The best shape of cluster for the t–J model on the body-centred cubic lattice at n = 4/5

Spin-½ electrons move on an infinite three-dimensional lattice, and the operators c are projected so that no site is doubly occupied. The bond vectors, in the lattice basis, are (1,0,0), (0,1,0), (0,0,1), (1,1,1). Each site has eight bonds.

  H = Σ_bonds [−t T_ij + J(S_i·S_j − (1/4) n_i n_j)],

with T_ij = Σ_σ (c†_iσ c_jσ + h.c.), n_i = n_i↑ + n_i↓ and S_i the spin at i. Here t = 1 and J = 0.5. There are n = 4/5 electrons per site, and e is the ground-state energy per site.

Which of these clusters of six sites gives the highest lower bound on e? Sites are named by position, so 100 is the site at (1,0,0).
  (a) 000 001 010 012 112 121
  (b) 000 001 002 012 102 111
  (c) 000 001 010 100 111 222
  (d) 000 011 101 110 111 222
  (e) 000 001 010 101 111 211
  (f) 000 001 011 012 101 112
  (g) 000 001 010 101 110 111
  (h) 000 001 010 011 101 111
  (i) 000 001 011 101 111 112

Bounds are rounded outwards (lower ones down, upper ones up). Gaps come from the printed numbers.

Averaging a ground state over the lattice's symmetries keeps its energy and gives equivalent terms equal means. So if a cluster operator h has the same total coefficient, for each type of term, as one cell of H − μ Σ n_i, then e − 0.8μ = ⟨h⟩, which is at least the lowest level λ of h over all sectors of particle number and Sᶻ. Each bound has its own best μ, and a cluster's means refer to a mixture of the lowest states of h with the right density. A cell has four bonds, so with the sites numbered as listed, equal weights are:
cluster | bonds | shape | weight of a bond | of a site
(a) | 12 13 25 36 45 | path | 4/5 | 1/6
(b) | 12 16 23 34 35 | tree | 4/5 | 1/6
(c) | 12 13 14 15 56 | tree | 4/5 | 1/6
(d) | 15 25 35 45 56 | star | 4/5 | 1/6
(e) | 12 13 15 24 45 56 | 4-ring, two dangling sites | 2/3 | 1/6
(f) | 12 23 25 26 34 46 | 4-ring, two dangling sites | 2/3 | 1/6
(g) | 12 13 16 24 35 46 56 | two 4-rings | 4/7 | 1/6
(h) | 12 13 16 24 25 34 46 56 | five 4-rings | 1/2 | 1/6
(i) | 12 15 23 24 26 35 45 56 | six 4-rings | 1/2 | 1/6

Upper bounds come from trial states. Uncorrelated sites, filled at random, have energy −0.32. A Fermi sea with one fixed spin direction on each site in a tripled cell (a net spin of 0.07 per site, densities that differ by up to 0.30 on equivalent sites) gives e ≤ −0.9447. Separate rods holding 7/12 of the bonds, in matrix-product states of bond dimension 120, give e ≤ −1.0098. A gap is the distance from a lower bound to −1.0098, relative to the energy −0.32 + 1.0098 = 0.6898 gained over the uncorrelated sites.

Each bound is at its best μ. N lists the particle numbers in one optimal mixture, with uncertified probabilities.
cluster | equal weights | optimized weights | gap | N | seconds
(a) | −2.4944 | −2.4291 | 206% | 4 (0.20), 5 (0.80) | 0.1
(b) | −2.4459 | −2.2850 | 185% | 4 (0.20), 5 (0.80) | 0.2
(c) | −2.3476 | −2.1163 | 160% | 4 (0.20), 5 (0.80) | 0.3
(d) | −2.1777 | −1.9891 | 142% | 4 (0.20), 5 (0.80) | 0.1
(e) | −2.1917 | −2.0618 | 153% | 4 (0.20), 5 (0.80) | 0.2
(f) | −2.1618 | −2.0210 | 147% | 4 (0.20), 5 (0.80) | 0.2
(g) | −2.0690 | −2.0177 | 146% | 4 (0.385), 5 (0.431), 6 (0.184) | 0.1
(h) | −1.8714 | −1.8176 | 117% | 4 (0.20), 5 (0.80) | 0.1
(i) | −1.8033 | −1.7794 | 112% | 4 (0.20), 5 (0.80) | 0.1

Cluster (i) is best either way. Reweighting helps (c) most, by 0.2313.

The weights of (a), at μ = 3.83, round to
  h = −1.08 T_12 − 1.84(T_13 + T_25)/2 − 1.08(T_36 + T_45)/2 + 0.62 S_1·S_2 + 0.95(S_1·S_3 + S_2·S_5)/2 + 0.43(S_3·S_6 + S_4·S_5)/2 − 0.13 n_1 n_2 − 0.23(n_1 n_3 + n_2 n_5)/2 − 0.14(n_3 n_6 + n_4 n_5)/2 − 1.94(n_1 + n_2)/2 − 1.44(n_3 + n_5)/2 − 0.45(n_4 + n_6)/2.
With 0, 1, 2, … electrons the lowest levels are about 0.00, −2.55, −4.21, −5.09, −5.491, −5.493, −5.27. The proved minimum gives e ≥ −5.4935 + 3.83 × 0.8 = −2.4295. A separate certificate, not shown, has less rounded coefficients, and its own minimum over all particle numbers gives −2.4291.

The weights of (h), at μ = 2.39, round to
  h = −2.61(T_12 + T_16 + T_24 + T_46)/4 − 1.39(T_13 + T_25 + T_34 + T_56)/4 + 1.2(S_1·S_2 + S_1·S_6 + S_2·S_4 + S_4·S_6)/4 + 0.8(S_1·S_3 + S_2·S_5 + S_3·S_4 + S_5·S_6)/4 − 0.13(n_1 n_2 + n_1 n_6 + n_2 n_4 + n_4 n_6)/4 − 0.37(n_1 n_3 + n_2 n_5 + n_3 n_4 + n_5 n_6)/4 − 2.16(n_1 + n_2 + n_4 + n_6)/4 − 0.23(n_3 + n_5)/2.
The levels are about 0.00, −1.97, −3.36, −3.65, −3.731, −3.730, −3.727. The proved minimum gives e ≥ −3.7310 + 2.39 × 0.8 = −1.8190. A separate certificate with less rounded coefficients gives −1.8176.

For (i), at μ = 1.79, h is the sum over rows of the coefficient times the average of the operators.
operators | equal share | mean at equal shares (uncertified) | optimized coefficient, rounded
n_i, total −1.79:
  n_1, n_3, n_4, n_6 | 2/3 | 0.83 | −0.63
  n_2, n_5 | 1/3 | 0.74 | −1.16
The terms that leave no choice add −4(T_12 + T_15 + T_23 + T_24 + T_26 + T_35 + T_45 + T_56)/8 + 2(S_1·S_2 + S_1·S_5 + S_2·S_3 + S_2·S_4 + S_2·S_6 + S_3·S_5 + S_4·S_5 + S_5·S_6)/8 − 0.5(n_1 n_2 + n_1 n_5 + n_2 n_3 + n_2 n_4 + n_2 n_6 + n_3 n_5 + n_4 n_5 + n_5 n_6)/8.
The levels are about 0.00, −1.80, −3.10, −3.14, −3.211, −3.211, −3.04. The proved minimum gives e ≥ −3.2115 + 1.79 × 0.8 = −1.7795. A separate certificate with less rounded coefficients gives −1.7794. Equal weights let ⟨n_1⟩ exceed ⟨n_2⟩ by 0.09, and the optimum brings both to about 0.80.

The gap 0.7696 of (i) splits among the terms of H by the difference of their uncertified means:
term | coefficient per site | mean in the bound | in the best trial state | part of the gap
T_ij | −4 | 0.2690 | 0.1285 | 0.562
S_i·S_j | 2 | −0.1984 | −0.0895 | 0.218
n_i n_j | −0.5 | 0.6126 | 0.6334 | −0.010

Two shapes can share H, each adding its own λ. Pairing (i) with (a), (b), (c), (d), (e), (f), (g) or (h) gains nothing at this precision.

Result: −1.7794 ≤ e ≤ −1.0098, a gap of 112%. The lower bound comes from the separate certificate for cluster (i). The best mean-field energy found, −0.9447, is too high by 0.0651 to 0.8347.

With J tripled, the optimized bounds become (a) −4.2257, (b) −3.9093, (c) −3.5334, (d) −3.3067, (e) −3.6922, (f) −3.5286, (g) −3.6626, (h) −3.5692 and (i) −3.3857, so now (d) is best.